Ising model on the rock-salt lattice, with J₁, J₂ and J₂′

The infinite rock-salt lattice consists of the integer points (x, y, z), of type A where x + y + z is even and B where it is odd, with metric R² = x² + y² + z². Each site has a spin σ = ±1, and H = Σ J σᵢσⱼ, counting each pair once, with couplings labelled by symmetry class.

class | R² | example | pairs per site
1 | 1 | (0,0,0) to (1,0,0), A–B | 3
2 | 2 | (0,0,0) to (1,1,0), A–A | 3
2′ | 2 | (1,0,0) to (0,1,0), B–B | 3

Bound the ground-state energy per site, E₀, for (J₁, J₂, J₂′) = (3, 1, 1), (−6, 4, −1), (1, 1, −1) and (−8, −4, 5).

With spatial averages C = ⟨σᵢσⱼ⟩, the energy per site is E = 3J₁C₁ + 3J₂C₂ + 3J₂′C₂′. An inequality that holds in every state of a small cluster can be averaged over all the cluster's symmetry images. That makes it a linear constraint on these moments in any configuration, periodic or not. Below, a, b, c, … are the values on a cluster's sites, in order, and brackets give the classes of their pairs. Each step adds a constraint that the last optimum violates, and minimizes E again. The steps were picked from a wider search, with the final certificate known.

For (3, 1, 1), E = 9C₁ + 3C₂ + 3C₂′. Term by term, E ≥ −15 at the moments (C₁, C₂, C₂′) = (−1, −1, −1).
On the right triangle a (0,0,0), b (1,0,0), c (0,1,0) [ab, ac in class 1; bc in 2′], ⟨(a+b+c)²⟩ = 3 + 4C₁ + 2C₂′ ≥ 1, as the sum is odd, so L₁ = 1 + 2C₁ + C₂′ ≥ 0. It was −2 at the last optimum; now linear programming gives E ≥ −9 at (−1, −1, 1).
On the right triangle a (0,0,0), b (1,0,0), c (1,1,0) [ab, bc in 1; ac in 2], (a+b+c)² ≥ 1 gives L₂ = 1 + 2C₁ + C₂ ≥ 0. It was −2; now E ≥ −6 at (0, −1, −1).
On (0,0,0), (1,1,0), (1,0,1) [all pairs in class 2], (a+b+c)² ≥ 1 gives L₃ = 1 + 3C₂ ≥ 0. It was −2; now E ≥ −5 at (−1/3, −1/3, −1/3).
The certificate is E + 5 = 3L₁ + (3/2)L₂ + (1/2)L₃, in which no term is negative. From above, a search of periodic cells suggests σ = −1 only where x + z ≡ 0 mod 2 (4-site cell). Per cell 8 of 12, 8 of 12 and 8 of 12 pairs are antiparallel, which matches the optimum, so E₀ = −5.
Relative to the ordering energy (a uniformly random configuration’s energy minus this one’s), 5, the gap went 200%, 80%, 20%, 0, and dropping one constraint reopens it to 80% (L₁), 40% (L₂) or 20% (L₃). As C₁ = −1/3 + (1/2)L₂ − (1/6)L₃, any configuration within ε of E₀ has −1/3 − (1/3)ε ≤ C₁ ≤ −1/3 + (1/3)ε.

For (−6, 4, −1), E = −18C₁ + 12C₂ − 3C₂′. With L₁ to L₃, E ≥ −25 at (1, −1/3, 1).
On the sites of L₂, (a−b+c)² ≥ 1 gives L₄ = 1 − 2C₁ + C₂ ≥ 0. It was −4/3; now E ≥ −13 at (1/3, −1/3, 1).
On a (0,0,0), b (1,0,0), c (0,1,0), d (1,1,0), e (1,0,1), f (0,1,1) [ab, ac, bd, be, cd, cf in 1; ad, ae, af, de, df, ef in 2; bc in 2′; bf, ce in a further class 3, with R² = 3], ⟨(a−2b+c+d+2e+f)²⟩ = 12 − 10C₁ + 18C₂ − 4C₂′, so L₅ = 6 − 5C₁ + 9C₂ − 2C₂′ ≥ 0. It was −2/3; now E ≥ −165/13 at (5/13, −3/13, 1).
On a (0,0,0), b (1,0,0), c (0,1,0), d (1,1,0), e (0,0,1), f (1,0,1), g (0,1,1) [ab, ac, ae, bd, bf, cd, cg, ef, eg in 1; ad, af, ag, df, dg, fg in 2; bc, be, ce in 2′; bg, cf, de in 3], ⟨(2a−b−c+2d+e+f+g)²⟩ = 13 − 12C₁ + 26C₂ − 2C₂′ ≥ 1, so L₆ = 6 − 6C₁ + 13C₂ − C₂′ ≥ 0. It was −4/13; now E ≥ −63/5 at (2/5, −1/5, 1).
On (0,0,0), (1,0,0), (1,1,1) [ab in 1; bc in 2′; ac in 3], (a−b+c)² ≥ 1 gives 1 − C₁ − C₂′ + C₃ ≥ 0. On a (0,0,0), b (1,0,0), c (1,1,0), d (1,0,1), e (0,1,1) [ab, bc, bd in 1; ac, ad, ae, cd, ce, de in 2; be in 3], ⟨(a−b+c+d+e)²⟩ = 5 − 6C₁ + 12C₂ − 2C₃ ≥ 1, so 2 − 3C₁ + 6C₂ − C₃ ≥ 0. Adding these two cancels C₃ and leaves L₇ = 3 − 4C₁ + 6C₂ − C₂′ ≥ 0. It was −4/5; now E ≥ −12 at (1/2, 0, 1).
The certificate is E + 12 = (15/2)L₄ + (3/4)L₇ + (9/4)(1 − C₂′). Take σ = +1 only at (0,0,0), with periods (2,0,0), (0,2,0), (0,0,2) (8-site cell). Per cell 6 of 24, 12 of 24 and 0 of 24 pairs are antiparallel, which matches the optimum, so E₀ = −12.
Relative to the ordering energy, 12, the gap went 108%, 8.3%, 5.8%, 5.0%, 0, and dropping one constraint reopens it to 42% (L₄) or 5.0% (L₇). For general couplings the multipliers are (−9J₁ − 6J₂)/4 on L₄, (3J₁ + 6J₂)/8 on L₇ and (−3J₁ − 6J₂ − 24J₂′)/8 on (1 − C₂′). Varying J₂ alone, the proof holds for 3 ≤ J₂ ≤ 7. Below 3 the structure is beaten by σ = +1 everywhere, with moments (1, 1, 1). Above 7 it is beaten by σ = −1 only where y ≡ 0 mod 2 (4-site cell), with moments (1/3, −1/3, −1/3).

For (1, 1, −1), E = 3C₁ + 3C₂ − 3C₂′. With L₁ to L₇, E ≥ −5 at (−1/3, −1/3, 1).
On the sites of L₅, ⟨(a+2b−c+d+2e+f)²⟩ = 12 + 10C₁ + 18C₂ − 4C₂′, so L₈ = 6 + 5C₁ + 9C₂ − 2C₂′ ≥ 0. It was −2/3; now E ≥ −63/13 at (−5/13, −3/13, 1).
On the sites of L₆, ⟨(2a+b+c+2d−e+f+g)²⟩ = 13 + 12C₁ + 26C₂ − 2C₂′ ≥ 1, so L₉ = 6 + 6C₁ + 13C₂ − C₂′ ≥ 0. It was −4/13; now E ≥ −24/5 at (−2/5, −1/5, 1).
On (0,0,0), (1,0,0), (1,1,1) [ab in 1; bc in 2′; ac in 3], (a+b−c)² ≥ 1 gives 1 + C₁ − C₂′ − C₃ ≥ 0. On a (0,0,0), b (1,0,0), c (1,1,0), d (1,0,1), e (0,1,1) [ab, bc, bd in 1; ac, ad, ae, cd, ce, de in 2; be in 3], ⟨(a+b+c+d+e)²⟩ = 5 + 6C₁ + 12C₂ + 2C₃ ≥ 1, so 2 + 3C₁ + 6C₂ + C₃ ≥ 0. Adding these two cancels C₃ and leaves L₁₀ = 3 + 4C₁ + 6C₂ − C₂′ ≥ 0. It was −4/5; now E ≥ −9/2 at (−1/2, 0, 1).
The certificate is E + 9/2 = (3/4)L₂ + (3/8)L₁₀ + (21/8)(1 − C₂′). Take σ = +1 only at (0,0,0), (1,1,0), (1,0,1), with periods (2,0,0), (0,2,0), (0,0,2) (8-site cell). Per cell 18 of 24, 12 of 24 and 0 of 24 pairs are antiparallel, which matches the optimum, so E₀ = −9/2.
Relative to the ordering energy, 9/2, the gap went 11%, 7.7%, 6.7%, 0, and dropping one constraint reopens it to 11% (L₂) or 6.7% (L₁₀). The simpler choice of σ = +1 on type A and σ = −1 on type B has moments (−1, 1, 1), so the certificate's nonzero term is L₁₀ = 4, and it lies (3/8)·4 = 3/2 above the lower bound.

For (−8, −4, 5), E = −24C₁ − 12C₂ + 15C₂′. With L₁ to L₁₀, E ≥ −51 at (1, 1, −1).
On the sites of L₁, (b+c−a)² ≥ 1 gives L₁₁ = 1 − 2C₁ + C₂′ ≥ 0. It was −2; now E ≥ −27 at (0, 1, −1).
On (1,0,0), (0,1,0), (0,0,1) [all pairs in class 2′], (a+b+c)² ≥ 1 gives L₁₂ = 1 + 3C₂′ ≥ 0. It was −2; now E ≥ −25 at (1/3, 1, −1/3).
On a (0,0,0), b (1,0,0), c (0,1,0), d (1,1,0), e (0,0,1), f (1,1,1) [ab, ac, ae, bd, cd, df in 1; ad in 2; bc, be, bf, ce, cf, ef in 2′; af, de in 3], ⟨(a+b+c−2d+e+2f)²⟩ = 12 − 10C₁ − 4C₂ + 18C₂′, so L₁₃ = 6 − 5C₁ − 2C₂ + 9C₂′ ≥ 0. It was −2/3; now E ≥ −321/13 at (5/13, 1, −3/13).
On a (0,0,0), b (1,0,0), c (0,1,0), d (1,1,0), e (0,0,1), f (1,0,1), g (1,1,1) [ab, ac, ae, bd, bf, cd, dg, ef, fg in 1; ad, af, df in 2; bc, be, bg, ce, cg, eg in 2′; ag, cf, de in 3], ⟨(2b+2c+e+f+g−a−d)²⟩ = 13 − 12C₁ − 2C₂ + 26C₂′ ≥ 1, so L₁₄ = 6 − 6C₁ − C₂ + 13C₂′ ≥ 0. It was −4/13; now E ≥ −123/5 at (2/5, 1, −1/5).
On (0,0,0), (1,1,0), (0,0,1) [ac in 1; ab in 2; bc in 3], (b+c−a)² ≥ 1 gives 1 − C₁ − C₂ + C₃ ≥ 0. On a (0,0,0), b (1,0,0), c (0,1,0), d (0,0,1), e (1,1,1) [ab, ac, ad in 1; bc, bd, be, cd, ce, de in 2′; ae in 3], ⟨(b+c+d+e−a)²⟩ = 5 − 6C₁ + 12C₂′ − 2C₃ ≥ 1, so 2 − 3C₁ + 6C₂′ − C₃ ≥ 0. Adding these two cancels C₃ and leaves L₁₅ = 3 − 4C₁ − C₂ + 6C₂′ ≥ 0. It was −4/5; now E ≥ −24 at (1/2, 1, 0).
The certificate is E + 24 = (21/2)L₁₁ + (3/4)L₁₅ + (45/4)(1 − C₂). Take σ = +1 only at (1,0,0), with periods (2,0,0), (0,2,0), (0,0,2) (8-site cell). Per cell 6 of 24, 0 of 24 and 12 of 24 pairs are antiparallel, which matches the optimum, so E₀ = −24.
Relative to the ordering energy, 24, the gap went 113%, 13%, 4.2%, 2.9%, 2.5%, 0, and dropping one constraint reopens it to 29% (L₁₁) or 2.5% (L₁₅). For general couplings the multipliers are (−9J₁ − 6J₂′)/4 on L₁₁, (3J₁ + 6J₂′)/8 on L₁₅ and (−3J₁ − 24J₂ − 6J₂′)/8 on (1 − C₂). Varying J₂ alone, the proof holds for J₂ ≤ −1/4. Above −1/4 the structure is beaten by σ = −1 only where y ≡ 0 mod 2 (4-site cell), with moments (1/3, −1/3, −1/3).

The searches whose results were kept took 1 s.